One electron in SO₂³¹⁺, with neighbouring nuclei 0.8 bohr apart

Nuclei of charges 16, 8 and 8 are fixed with the last two 0.8 bohr from the first, at a right angle. In atomic units and in the continuum, an electron has h = −∇²/2 − Σ Zₖ/rₖ. Bound its lowest level E.

Final and intermediate bounds are rounded outwards (lower ones down, upper ones up), with their coefficients rounded in the safe direction and distances between nuclei down. Gaps come from the printed bounds.

1. The united atom. With kinetic shares 1/2, 1/4, 1/4, h is an average of atoms of charge 32, so E ≥ −32²/2 = −512.

2. A ball around each nucleus. For any vector field F, −∇² ≥ div F − F². Take F outward, of size Z(1 − x²) with x = r/a, in disjoint balls of radius a, and zero outside. In a ball that leaves the potential −W, with W ≤ Z²(1 − x²)²/2 + 2Zx/a + Σ Zₖ/(dₖ − ax), summed over the other nuclei at distances dₖ. That sum is convex, so it lies below its chord. The resulting quartic is convex for x ≥ 0.6, and below that x² − x⁴/2 ≥ 0.82x². Outside the balls the attraction is harmonic, so it peaks on a surface, where it's below W. Hence E ≥ −max W.
Nucleus 1, a = 0.48: the chord runs from 16/0.8 = 20 to 16/0.32 = 50, so
W ≤ 148 + 96.67x − 256x² + 128x⁴ ≤ max(148 + 96.67²/(4·209.92), 116.67) ≤ 159.2.
Nuclei 2 and 3, a = 0.32: the chord runs from 16/0.8 + 8/1.131 ≤ 27.08 to 16/0.48 + 8/0.811 ≤ 43.20, so
W ≤ 59.08 + 66.12x − 64x² + 32x⁴ ≤ max(59.08 + 0.6·66.12 − 0.36·52.48, 93.2) = 93.2.
So E ≥ −159.2.

3. A trial state. Put e^(−s) at nucleus 1, with s = 16r. Its kinetic energy is (1/2)·16², and its potential is 16·v(s), with v = 1/s − (1/s + 1)e^(−2s).
Charge 16 at the centre: v = 1.
Charge 16 at distance 0.8: s = 12.8 and v ≥ 0.078124.
So E ≤ (1/2)·16² − 16·(16 + 16·0.078124) ≤ −147.9.

Result: −159.2 ≤ E ≤ −147.9. Relative to the trial state's total binding, 147.9, the gaps are 246% (united atom) and 7.6% (balls). The nuclei repel by 256/0.8 + 64/(0.8√2) ≥ 376.5, so the total is at least 217.3, above the −128 of separated nuclei.

Second case. Nuclei of charges 16, 8 and 8 are fixed with the last two 1.2 bohr from the first, at a right angle.

1. The united atom. As in the last case.

2. A ball around each nucleus.
Nucleus 1, a = 0.72: the chord runs from 16/1.2 ≤ 13.34 to 16/0.48 ≤ 33.34, so
W ≤ 141.34 + 64.45x − 256x² + 128x⁴ ≤ max(141.34 + 64.45²/(4·209.92), 77.79) ≤ 146.3.
Nuclei 2 and 3, a = 0.48: the chord runs from 16/1.2 + 8/1.697 ≤ 18.05 to 16/0.72 + 8/1.217 ≤ 28.80, so
W ≤ 50.05 + 44.09x − 64x² + 32x⁴ ≤ max(50.05 + 44.09²/(4·52.48), 62.14) ≤ 62.2.
So E ≥ −146.3.

3. A trial state. Put e^(−s) at nucleus 1, with s = 16r. Its kinetic energy is (1/2)·16², and its potential is 16·v(s), with v = 1/s − (1/s + 1)e^(−2s).
Charge 16 at the centre: v = 1.
Charge 16 at distance 1.2: s = 19.2 and v ≥ 0.052083.
So E ≤ (1/2)·16² − 16·(16 + 16·0.052083) ≤ −141.3.

Result: −146.3 ≤ E ≤ −141.3. Relative to the trial state's total binding, 141.3, the gaps are 262% (united atom) and 3.5% (balls). The nuclei repel by 256/1.2 + 64/(1.2√2) ≥ 251.0, so the total is at least 104.7, above the −128 of separated nuclei.

Third case. Nuclei of charges 16, 8 and 8 are fixed with the last two 2 bohr from the first, at a right angle.

1. The united atom. As in the last case.

2. A ball around each nucleus.
Nucleus 1, a = 1.2: the chord runs from 16/2 = 8 to 16/0.8 = 20, so
W ≤ 136 + 38.67x − 256x² + 128x⁴ ≤ max(136 + 38.67²/(4·209.92), 46.67) ≤ 137.8.
Nuclei 2 and 3, a = 0.8: the chord runs from 16/2 + 8/2.828 ≤ 10.83 to 16/1.2 + 8/2.028 ≤ 17.28, so
W ≤ 42.83 + 26.45x − 64x² + 32x⁴ ≤ max(42.83 + 26.45²/(4·52.48), 37.28) ≤ 46.2.
So E ≥ −137.8.

3. A trial state. Put e^(−s) at nucleus 1, with s = 16r. Its kinetic energy is (1/2)·16², and its potential is 16·v(s), with v = 1/s − (1/s + 1)e^(−2s).
Charge 16 at the centre: v = 1.
Charge 16 at distance 2: s = 32 and v ≥ 0.031249.
So E ≤ (1/2)·16² − 16·(16 + 16·0.031249) ≤ −135.9.

Result: −137.8 ≤ E ≤ −135.9. Relative to the trial state's total binding, 135.9, the gaps are 277% (united atom) and 1.4% (balls). A Gaussian basis gives −136.0 (uncertified), 1.8 above the lower bound and 0.1 below the upper. The nuclei repel by 256/2 + 64/(2√2) ≥ 150.6, so the total is at least 12.8, above the −128 of separated nuclei.